The saturation field of the spin-1 Heisenberg cross-coupled ladder

Each cell n ∈ ℤ has spins aₙ and bₙ of length 1 (ħ = 1), and

H = H₀ − h Sᶻ_total, with H₀ = Σₙ [aₙ·aₙ₊₁ + bₙ·bₙ₊₁ + aₙ·bₙ + aₙ·bₙ₊₁ + bₙ·aₙ₊₁].

Bracket h_sat, the least h at which the polarized state is a ground state.

Upper bounds are rounded up, after adding a tiny safety margin.

The polarized state has ⟨H₀⟩ = 5 per cell. A magnon (one spin lowered by a step) of momentum k costs an eigenvalue of h + T, where the Hermitian matrix T has

T_aa = −5 + 2 cos k, T_bb = −5 + 2 cos k, T_ab = 1 + 2 cos k.

With u = cos k, det(h + T) = (h − 6)(h + 4u − 4). This is h(h − 6) at k = 0 and (h − 8)(h − 6) at k = π. Over all k, the largest root in h occurs at k = π. Below it a magnon lowers the energy, so h_sat ≥ h₁ = 8, where det(h + T) = 8(u + 1).

For each spin let ν = s − Sᶻ and β = S⁺/√(2s). Then, summing the quadratic form over sites, H = const + β†(h + T)β + V, with

V = Σₙ [ν(aₙ)ν(aₙ₊₁) + ν(bₙ)ν(bₙ₊₁) + ν(aₙ)ν(bₙ) + ν(aₙ)ν(bₙ₊₁) + ν(bₙ)ν(aₙ₊₁) + (h − 5) ν(aₙ)(ν(aₙ) − 1)/2 + (h − 5) ν(bₙ)(ν(bₙ) − 1)/2].

Every part is nonnegative at h₁, so h_sat = h₁ exactly.

For comparison, H is the sum of the translates of

K = a₁·a₂ + b₁·b₂ + (1/2) (a₁·b₁ + a₂·b₂) + a₁·b₂ + b₁·a₂ − h[(1/2) (aᶻ₁ + aᶻ₂ + bᶻ₁ + bᶻ₂)],

whose polarized state lies below all its states with 1, 2, 3 and 4 magnons beyond h ≈ 8.00000, 7.000, 6.000 and 5.000 respectively (no larger number needs more than the highest of these), so h_sat ≤ 8.00001.

With coupling g on bₙ·aₙ₊₁, the cluster a₁…b₃ confirms each h₁ as h_sat to 0.00001:

g | h₁ | reached at
−1 | 3 + √10 ≈ 6.1623 | k ≈ 0.790π
0.25 | 6.5 | k = π
0.5 | 7 | k = π
1.5 | 9 | k = π
2 | 10 | k = π
3 | 12 | k = π